Driven Jaynes–Cummings model with a Kerr term: bounds on ⟨σz⟩

A doublet (σz = ±1, σ₊ = σ₋† = |↑⟩⟨↓|) couples to an untruncated oscillator a. In units of a's quantum,
H = a†a + 1.5σz + 0.2a†²a² + 0.4(aσ₊ + a†σ₋) + 0.5(σ₊ + σ₋).
Enclose ⟨σz⟩ in the lowest of the states that H connects to |0,↓⟩ (no quanta).

Bounds, which may include a small safety margin, are rounded outwards (lower ones down, upper ones up), and pivots are rounded down. Widths come from the printed numbers.

aσ₊ annihilates |0,↓⟩, and σ₊ and a†σ₋ alternately generate |0,↓⟩, |0,↑⟩, |1,↓⟩, |1,↑⟩, |2,↓⟩, …. In this chain d(n) = ⟨n|H|n⟩ and β(n) = ⟨n−1|H|n⟩², counting sites from 0.
|j,↓⟩: d(2j) = 0.2j² + 0.8j − 1.5, β(2j) = 0.16j.
|j,↑⟩: d(2j+1) = 0.2j² + 0.8j + 1.5, β(2j+1) = 0.25.
Thus d = −1.5, 1.5, −0.5, 2.5, 0.9, 3.9, 2.7, 5.7, … and β = 0, 0.25, 0.16, 0.25, 0.32, 0.25, 0.48, 0.25, ….

The lowest state is a trial state for H + εσz, whose lowest level therefore obeys E(ε) ≤ E(0) + ε⟨σz⟩. So E(0) is needed from above, and E(±ε) from below. The state ψ = (100, −17, 7, −1) has Σψ² = 10339 and Σdψ² = −15000 + 433.5 − 24.5 + 2.5 = −14588.5, and the links subtract 2(1700√0.25 + 119√0.16 + 7√0.25) ≥ 1802.2, so ⟨H⟩ ≤ (−14588.5 − 1802.2)/10339 ≤ −1.5853. Its own value of σz, (−10000 + 289 − 49 + 1)/10339 ≈ −0.944, is no bound.

For ε = 0.05, d(2j) = 0.2j² + 0.8j − 1.55 and d(2j+1) = 0.2j² + 0.8j + 1.55. For any weight q > 0, a link can lower the energy by at most qψ(n)² + (β/q)ψ(n−1)², by a completed square. So H ≥ diag R, with R(n) = d(n) − q(n) − β(n+1)/q(n+1) and q(0) = 0. The weights q(2j) = 0.8j and q(2j+1) = 2.5 give
R(2j) = 0.2j² + 0.8j − 1.55 − 0.8j − 0.1 = 0.2j² − 1.65,
R(2j+1) = 0.2j² + 0.8j + 1.55 − 2.5 − 0.2 = 0.2j² + 0.8j − 1.15.
Beyond site 3, R(n) ≥ R(4) = −0.85 ≥ x = −1.6328, so there the pivots of H − x, eliminated inwards by p(n) = d(n) − x − β(n+1)/p(n+1), are at least q(n). From q(4) = 1.6, rounding down:
p(3): 4.1828 − 0.32/1.6 → 3.9828
p(2): 1.0828 − 0.25/3.9828 → 1.02
p(1): 3.1828 − 0.16/1.02 → 3.0259
p(0): 0.0828 − 0.25/3.0259 → 0.0001
All are positive, so E(0.05) ≥ −1.6328.

For ε = −0.05, d(2j) = 0.2j² + 0.8j − 1.45 and d(2j+1) = 0.2j² + 0.8j + 1.45. The same q gives R(2j) = 0.2j² − 1.55 and R(2j+1) = 0.2j² + 0.8j − 1.25. Beyond site 3, R(n) ≥ R(4) = −0.75 ≥ x = −1.5384, and from q(4) = 1.6:
p(3): 3.9884 − 0.32/1.6 → 3.7884
p(2): 1.0884 − 0.25/3.7884 → 1.0224
p(1): 2.9884 − 0.16/1.0224 → 2.8319
p(0): 0.0884 − 0.25/2.8319 → 0.0001
So E(−0.05) ≥ −1.5384.

Hence ⟨σz⟩ ≥ (−1.6328 + 1.5853)/0.05 = −0.95 and ⟨σz⟩ ≤ (−1.5853 + 1.5384)/0.05 = −0.938. With more digits in the energies:
last site kept | ε | lower | upper | width/range of σz
1 | ±0.1 | −1.01 | −0.88 | 0.065
1 | ±0.01 | −1.49 | −0.39 | 0.55
1 | ±0.001 | −6.5 | 4.6 | 5.6
3 | ±0.1 | −0.9471 | −0.9394 | 0.0039
3 | ±0.01 | −0.9452 | −0.9417 | 0.0018
3 | ±0.001 | −0.958 | −0.929 | 0.015
6 | ±0.1 | −0.9469 | −0.9396 | 0.0037
6 | ±0.01 | −0.94384 | −0.94310 | 3.7e-4
6 | ±0.001 | −0.943509 | −0.943436 | 3.7e-5

The curvature −E″(0) ≈ 0.073 adds about 0.073|ε| to the width at small ε, while errors in the energies are divided by |ε|. From the row with last site 6 and ε = ±0.001, −0.943509 ≤ ⟨σz⟩ ≤ −0.943436.